The anatomy of a DQG certificate for s-tetrazine (C₂H₂N₄), (10e, 8o)

The model geometry is planar D2h, with these bond lengths in Å: C1–N1, C1–N4, C2–N2, C2–N3 1.33; N1–N2, N3–N4 1.31; C1–H1, C2–H2 1.09. Angle: N2–N1–C1 117°. H is the Coulomb Hamiltonian of 10 electrons in the 8 natural orbitals of a ¹Ag CASSCF/cc-pVDZ solution, with 16 inner orbitals (6 ag, 2 b₃g, 4 b₁u, 4 b₂u) kept full. This finite model is defined by its integrals in double precision, and its lower bounds say nothing about the continuum.

Orbitals (D2h labels; main atomic weights):
1 (b₃g): nonbonding; N 2s 50%, N 2p 48%
2 (b₁u): mixed; N 2s 53%, N 2p 44%
3 (b₃u): π(C–N, N–N); N 2p 69%, C 2p 31%
4 (b₂g): π(C–N); C 2p 63%, N 2p 37%
5 (b₁g): π(N–N); N 2p 99%
6 (au): π*(N–N); N 2p 100%
7 (b₃u): π*(C–N); C 2p 69%, N 2p 31%
8 (b₂g): π*(C–N, N–N); N 2p 63%, C 2p 37%

The determinant Φ with occupations |22222000⟩ lies at −294.6159 hartree. E is H's lowest singlet eigenvalue, in millihartree (mEh) from there, and −E will be called the correlation energy. Which spin and symmetry blocks of the D, Q and G conditions carry the lower bound, and which squares hold its slack?

Energy bounds are rounded outwards (lower ones down, upper ones up). The gaps and percentages that follow come from the printed numbers, except the channels' shares in Φ and Ψ, which are rounded to add up to 100%.

⟨H⟩ is linear in the one- and two-electron density matrices (the moments), so its minimum under conditions that every state obeys is a lower bound, here certified in interval arithmetic. The minimizing moments are called the optimum. With annihilators a, occupations n = a†a and their total N, ⟨B†B⟩ ≥ 0 for any linear combination B of monomials aa (D), a†a† (Q) or a†a (G). For aaa (T1) or a†aa (T2), the three-electron terms cancel in ⟨B†B + BB†⟩ ≥ 0. T2′ is ⟨B†B + CC†⟩ ≥ 0, where C is of type a†aa and B adds single annihilators to it. The moments are spin-invariant, and obey the sum rules ⟨X(N − 10)⟩ = ⟨XS_z⟩ = 0 for X = 1 or a†a. So the 10 electrons form 15 singlet and 30 triplet pairs, and the 6 holes 6 and 9. The singlet operators are P(p,q) = (a_p↑a_q↓ + a_q↑a_p↓)/√2, P(p,p) = a_p↑a_p↓ and C(p,q) = (a†_p↑a_q↑ + a†_p↓a_q↓)/√2, and the triplets are represented by R(p,q) = a_p↑a_q↑ and M(p,q) = a†_p↑a_q↓. Each condition thus splits into a singlet and a triplet channel, which are matrices with a row for each operator.

Full CI (178 ¹Ag functions) gives a state Ψ with the leading weights |22222000⟩ 0.860, |22211110⟩ 0.039, |22220200⟩ 0.028, |22202020⟩ 0.019, |22121101⟩ 0.018, |22112011⟩ 0.014 and occupations 1.996, 1.995, 1.951, 1.893, 1.874, 0.138, 0.104, 0.049. Ψ proves E ≤ −101.684 and is numerically exact, so a lower bound's gap to that is its own slack. DQG gives E ≥ −118.69 in 0.07 s, a gap of 17.006 mEh, or 17% of the correlation energy.

The multipliers found write H − L = Σ w B†B, with L the bound and w ≥ 0 in mEh, up to the sum rules and the spin average. So in Φ the squares add up to −L = 118.69 mEh. These are the largest, with the leading terms of each normalized B (all such details are uncertified).
block | terms of B that annihilate Φ | its other terms | w | ⟨B†B⟩ in Φ | product
G triplet B₁u | 0.72 M(3,8) − 0.48 M(4,7) + 0.42 M(5,6) + … | −0.19 M(6,5) + 0.18 M(7,4) − 0.09 M(8,3) | 347 | 0.075 | 26.0
G singlet B₂u | 0.44 C(6,8) − 0.38 C(4,6) + 0.37 C(3,5) + … | −0.11 C(6,4) + 0.10 C(7,5) | 936 | 0.021 | 19.7
G singlet B₁u | 0.62 C(5,6) + 0.49 C(7,8) − 0.36 C(3,4) + … | 0.14 C(6,5) + 0.07 C(7,4) + 0.03 C(8,3) | 481 | 0.024 | 11.5
Q singlet Ag | 0.61 P†(4,4) + 0.48 P†(3,3) − 0.46 P†(3,7) + … | 0.14 P†(7,7) + 0.12 P†(6,6) + 0.07 P†(8,8) | 200 | 0.039 | 7.80
That is 55% of the sum.

In Ψ they add up to the gap, and the bound would be exact if every B annihilated Ψ. These are the largest there.
block | terms of B that annihilate Φ | its other terms | w | ⟨B†B⟩ in Ψ | product
Q triplet B₁u | 0.63 R†(5,6) − 0.57 R†(4,7) + 0.53 R†(3,8) | none above 0.01 | 249 | 0.0057 | 1.42
G singlet B₁u | 0.62 C(5,6) + 0.49 C(7,8) − 0.36 C(3,4) + … | 0.14 C(6,5) + 0.07 C(7,4) + 0.03 C(8,3) | 481 | 0.0029 | 1.39
G singlet B₂u | 0.44 C(6,8) − 0.38 C(4,6) + 0.37 C(3,5) + … | −0.11 C(6,4) + 0.10 C(7,5) | 936 | 0.0014 | 1.31
G triplet B₃g | 0.72 M(3,6) + 0.62 M(5,8) − 0.21 M(6,7) + … | −0.11 M(6,3) − 0.10 M(8,5) | 231 | 0.0042 | 0.970
That is 30% of the sum.

Each channel's share of those two sums, over all its squares before rounding, and the bound without it:
channel | rows | in Φ | in Ψ | E ≥ without it | factor on the gap
D singlet | 36 | 13% | 11% | −122.8 | ×1.24
D triplet | 28 | < 1% | < 1% | −118.69 | ×1.00
Q singlet | 36 | 19% | 13% | −129.6 | ×1.64
Q triplet | 28 | < 1% | 9% | −119.32 | ×1.04
G singlet | 64 | 37% | 30% | −372 | ×15.9
G triplet | 64 | 31% | 37% | −134.2 | ×1.91

Without the G singlet, the optimum violates G, for example on orbitals 4 [π(C–N)], 7 [π*(C–N)] and 8 [π*(C–N, N–N)]. Take B₁ = a†₄↑a₇↑ and B₂ = a†₈↑a₇↑.
rounded mean of | Ψ | optimum
B₁†B₁ = (1−n₄↑)n₇↑ = n₇↑ − n₄↑n₇↑ | 0.032 | 0.061
B₂†B₂ = n₇↑(1−n₈↑) = n₇↑ − n₇↑n₈↑ | 0.050 | 0.030
B₁†B₂ = −n₇↑a†₈↑a₄↑ | −0.002 | −0.202
In the last column the cross term's size exceeds the Cauchy–Schwarz limit √(0.061×0.030) = 0.043. For B = B₁ + B₂, ⟨B†B⟩ = 0.061 + 0.030 − 2×0.202 = −0.313, against 0.078 in Ψ.

Without the G triplet, the optimum violates G, for example on orbitals 7 [π*(C–N)] and 8 [π*(C–N, N–N)]. Take B₁ = a†₈↑a₇↓ and B₂ = a†₇↑a₈↓.
rounded mean of | Ψ | optimum
B₁†B₁ = n₇↓(1−n₈↑) = n₇↓ − n₇↓n₈↑ | 0.044 | 0.033
B₂†B₂ = (1−n₇↑)n₈↓ = n₈↓ − n₇↑n₈↓ | 0.016 | −0.002
B₁†B₂ = a†₇↓a₈↑a†₇↑a₈↓ = −a†₇↑a†₇↓a₈↓a₈↑ | −0.008 | −0.015
The last column's −0.002 for B₂ is already impossible, and the cross term makes it worse. For B = B₁ + 2B₂, ⟨B†B⟩ = 0.033 − 4×0.002 − 4×0.015 = −0.035, against 0.076 in Ψ.

Without the Q singlet, the optimum violates Q, for example on orbitals 5 [π(N–N)] and 6 [π*(N–N)]. Take B₁ = a†₆↑a†₆↓ and B₂ = a†₅↑a†₅↓.
rounded mean of | Ψ | optimum
B₁†B₁ = (1−n₆↑)(1−n₆↓) = 1 − n₆↑ − n₆↓ + n₆↑n₆↓ | 0.901 | 0.899
B₂†B₂ = (1−n₅↑)(1−n₅↓) = 1 − n₅↑ − n₅↓ + n₅↑n₅↓ | 0.034 | 0.024
B₁†B₂ = a₆↓a₆↑a†₅↑a†₅↓ = a†₅↑a†₅↓a₆↓a₆↑ | −0.166 | −0.171
In the last column the cross term's size exceeds the Cauchy–Schwarz limit √(0.899×0.024) = 0.147. For B = B₁ + 4B₂, ⟨B†B⟩ = 0.899 + 16×0.024 − 8×0.171 = −0.085, against 0.117 in Ψ.

Without the D singlet, the optimum violates D, for example on orbitals 4 [π(C–N)], 6 [π*(N–N)] and 7 [π*(C–N)]. Take B₁ = a₄↓a₄↑, B₂ = a₆↓a₆↑ and B₃ = a₇↓a₇↑.
rounded mean of | Ψ | optimum
B₁†B₁ = n₄↑n₄↓ | 0.919 | 0.923
B₂†B₂ = n₆↑n₆↓ | 0.039 | 0.035
B₃†B₃ = n₇↑n₇↓ | 0.024 | 0.020
B₁†B₂ = a†₄↑a†₄↓a₆↓a₆↑ | −0.048 | −0.100
B₁†B₃ = a†₄↑a†₄↓a₇↓a₇↑ | −0.141 | −0.142
B₂†B₃ = a†₆↑a†₆↓a₇↓a₇↑ | 0.013 | −0.002
For B = B₁ + 2B₂ + 4B₃, the last column gives ⟨B†B⟩ = 0.923 + 4×0.035 + 16×0.020 − 4×0.100 − 8×0.142 − 16×0.002 = −0.185, against 0.347 in Ψ.

Without the Q triplet, the optimum violates Q, for example on orbitals 3 [π(C–N, N–N)], 4 [π(C–N)], 5 [π(N–N)], 6 [π*(N–N)], 7 [π*(C–N)] and 8 [π*(C–N, N–N)]. Take B₁ = a†₄↑a†₇↑, B₂ = a†₃↑a†₈↑ and B₃ = a†₅↑a†₆↑.
rounded mean of | Ψ | optimum
B₁†B₁ = (1−n₄↑)(1−n₇↑) = 1 − n₄↑ − n₇↑ + n₄↑n₇↑ | 0.0212 | 0.0218
B₂†B₂ = (1−n₃↑)(1−n₈↑) = 1 − n₃↑ − n₈↑ + n₃↑n₈↑ | 0.0149 | 0.0170
B₃†B₃ = (1−n₅↑)(1−n₆↑) = 1 − n₅↑ − n₆↑ + n₅↑n₆↑ | 0.0205 | 0.0170
B₁†B₂ = a₇↑a₄↑a†₃↑a†₈↑ = a†₃↑a†₈↑a₇↑a₄↑ | 0.0051 | 0.0078
B₁†B₃ = a₇↑a₄↑a†₅↑a†₆↑ = a†₅↑a†₆↑a₇↑a₄↑ | 0.0086 | 0.0150
B₂†B₃ = a₈↑a₃↑a†₅↑a†₆↑ = a†₅↑a†₆↑a₈↑a₃↑ | −0.0064 | −0.0088
For B = B₁ − B₂ − B₃, the last column gives ⟨B†B⟩ = 0.0218 + 0.0170 + 0.0170 − 2×0.0078 − 2×0.0150 − 2×0.0088 = −0.0074, against 0.0164 in Ψ.

Dropping a single symmetry block of G gives these lower bounds, and factors on the gap.
symmetry | rows | singlet | triplet
Ag | 12 | −121.53 (×1.17) | −120.42 (×1.10)
B₁g | 6 | −118.80 (×1.01) | −118.70 (×1.00)
B₂g | 6 | −118.69 (×1.00) | −118.69 (×1.00)
B₃g | 8 | −122.1 (×1.20) | −120.54 (×1.11)
Au | 6 | −118.69 (×1.00) | −118.69 (×1.00)
B₁u | 10 | −181.7 (×4.71) | −131.7 (×1.77)
B₂u | 10 | −251.9 (×8.83) | −119.53 (×1.05)
B₃u | 6 | −119.42 (×1.04) | −118.70 (×1.00)

Adding three-index channels to DQG, one at a time:
added | rows | E ≥ | gap closed | seconds
T1 doublet | 168 | −108.10 | 62% | 0.1
T1 quartet | 56 | −116.21 | 15% | 0.08
T2′ doublet | 520 | −102.523 | 95% | 0.5
T2′ quartet | 224 | −108.93 | 57% | 0.1
all four | 968 | −102.522 | 95% | 0.6